How much frustration a ferromagnet on a six-coordinated hexagonal net survives, J = (J₁, −1, −1)

Spins 1/2 sit on an infinite six-coordinated hexagonal net. Its 3D cell has six sites (A1 to A6), and A1(0,0,1) is A1 shifted by (0,0,1) cells. Each cell's 18 bonds form three symmetry classes:
class 1, J₁ > 0: A1–A1(0,0,1), A2–A2(0,0,1), A3–A3(0,0,1), A4–A4(0,0,1), A5–A5(0,0,1), A6–A6(0,0,1) (making chains)
class 2, J₂ = −1: A1–A4, A1–A4(0,0,1), A2–A3, A2–A3(0,0,1), A5–A6, A5–A6(0,0,−1) (making chains)
class 3, J₃ = −1: A1–A2, A1–A6(0,1,0), A2–A5(−1,0,1), A3–A4(−1,−1,0), A3–A6, A4–A5 (making chains)
H = Σ J Sᵢ·Sⱼ counts each bond once, with ħ = 1. Bound J₁*, the largest J₁ at which the fully polarized state is a ground state.

Bounds are rounded outwards (lower ones down, upper ones up), and a tiny safety margin can shift even round values. Gaps come from the printed bounds.

Let p₁, p₂, p₃ average the singlet projector Π = 1/4 − S·S by class. A cell's energy exceeds the polarized state's by −6J₁p₁ + 6p₂ + 6p₃. Three spins obey aΠ₁₂ + bΠ₂₃ ≥ Π₁₃/(1/a + 1/b) for a, b > 0, like conductances in series. The path A1–A4(0,0,1)–A1(0,0,1) spans a class-1 bond. Sharing each ferromagnetic coupling among that path's symmetry copies gives 1/2 to each of its two class-2 bonds. So J₁* ≥ 1/(2 × 2) = 1/4.

To test magnons of long wavelength, tilt the spins by small angles proportional to u = 0, 1, −2, −3, −4, −1 on A1, A2, A3, A4, A5, A6, growing by 0, 0 and 6 per cell along the axes. A bond's Π is then proportional to (Δu)², and by class Σ(Δu)² is 6 × 6² = 216, 6 × 3² = 54 and 6 × 1² = 6. So J₁* ≤ (54 + 6)/216 = 5/18 < 0.278.

A search for compact bound states of two, three or four magnons found none that beats one magnon.

Spread the coefficients of −6J₁p₁ + 6p₂ + 6p₃ over a cluster to make an operator W, perhaps with added terms whose weights cancel over equivalent places. If W ≥ 0, then summing its symmetry copies shows that no state lies below the polarized one, so J₁* ≥ J₁. Here are four of 50 clusters tried with tuned weights, each the best trade-off of bound and simplicity in its size range:
I, a class-3 bond with four of its ten neighbours: A1, A2, A1(0,0,1), A2(0,0,−1), A3, A4(0,0,1)
II, a triangle with four of its ten neighbours and two further sites: A1, A4, A4(0,0,1), A1(0,0,1), A1(0,0,−1), A4(0,0,−1), A4(0,0,2), A2(0,0,−1), A6(0,1,1)
III, a hexagon with four of its 18 neighbours: A1, A2, A3, A6, A5, A4, A2(0,0,−1), A5(0,0,1), A1(0,0,−1), A4(0,0,1)
IV, a hexagon with six of its 18 neighbours: A1, A2, A3, A6, A5, A4, A2(0,0,−1), A5(0,0,1), A1(0,0,−1), A4(0,0,1), A1(0,0,1), A4(0,0,−1)
The table has the best J₁ at which a search by Newton's method certified each, to 0.001, with the number of free weights in brackets.
cluster | sites | equal weights | tuned weights | added pair terms | added four-site terms | gap relative to 0.278 | seconds
I | 6 | 0.249 | 0.249 (1) | none free | none free | 10% | 0.3
II | 9 | 0.223 | 0.249 (4) | 0.249 (6) | 0.249 (24) | 10% | 2
III | 10 | 0.241 | 0.274 (6) | 0.276 (13) | not run | 0.72% | 0.9
IV | 12 | 0.254 | 0.275 (8) | 0.277 (20) | not run | 0.36% | 2

At J₁ = 0.27, number the sites of III from 1 to 10 and share out these weights evenly:
Π, class 1, total −1.62: −1.1 over 1–9, 6–10; −0.52 over 2–7, 5–8
Π, class 2, total 6: 2.1 over 1–6; 1.8 over 1–10, 6–9; 0.6 over 2–3, 4–5; 1.5 over 3–7, 4–8
Π, class 3, total 6: 2.1 over 1–2, 5–6; 1.9 over 3–4; 2 over 7–9, 8–10
Interval Cholesky factorization proves W ≥ 0.0072 outside the polarized multiplet, where it vanishes, so J₁* ≥ 0.27. The table's 0.274 comes from a separate certificate at that J₁, with the weights tuned to seven decimals.

The best lower bound is the table's entry for IV with added pair terms, whose certificate isn't printed. So 0.277 ≤ J₁* ≤ 0.278. The two sides are only 0.001 apart.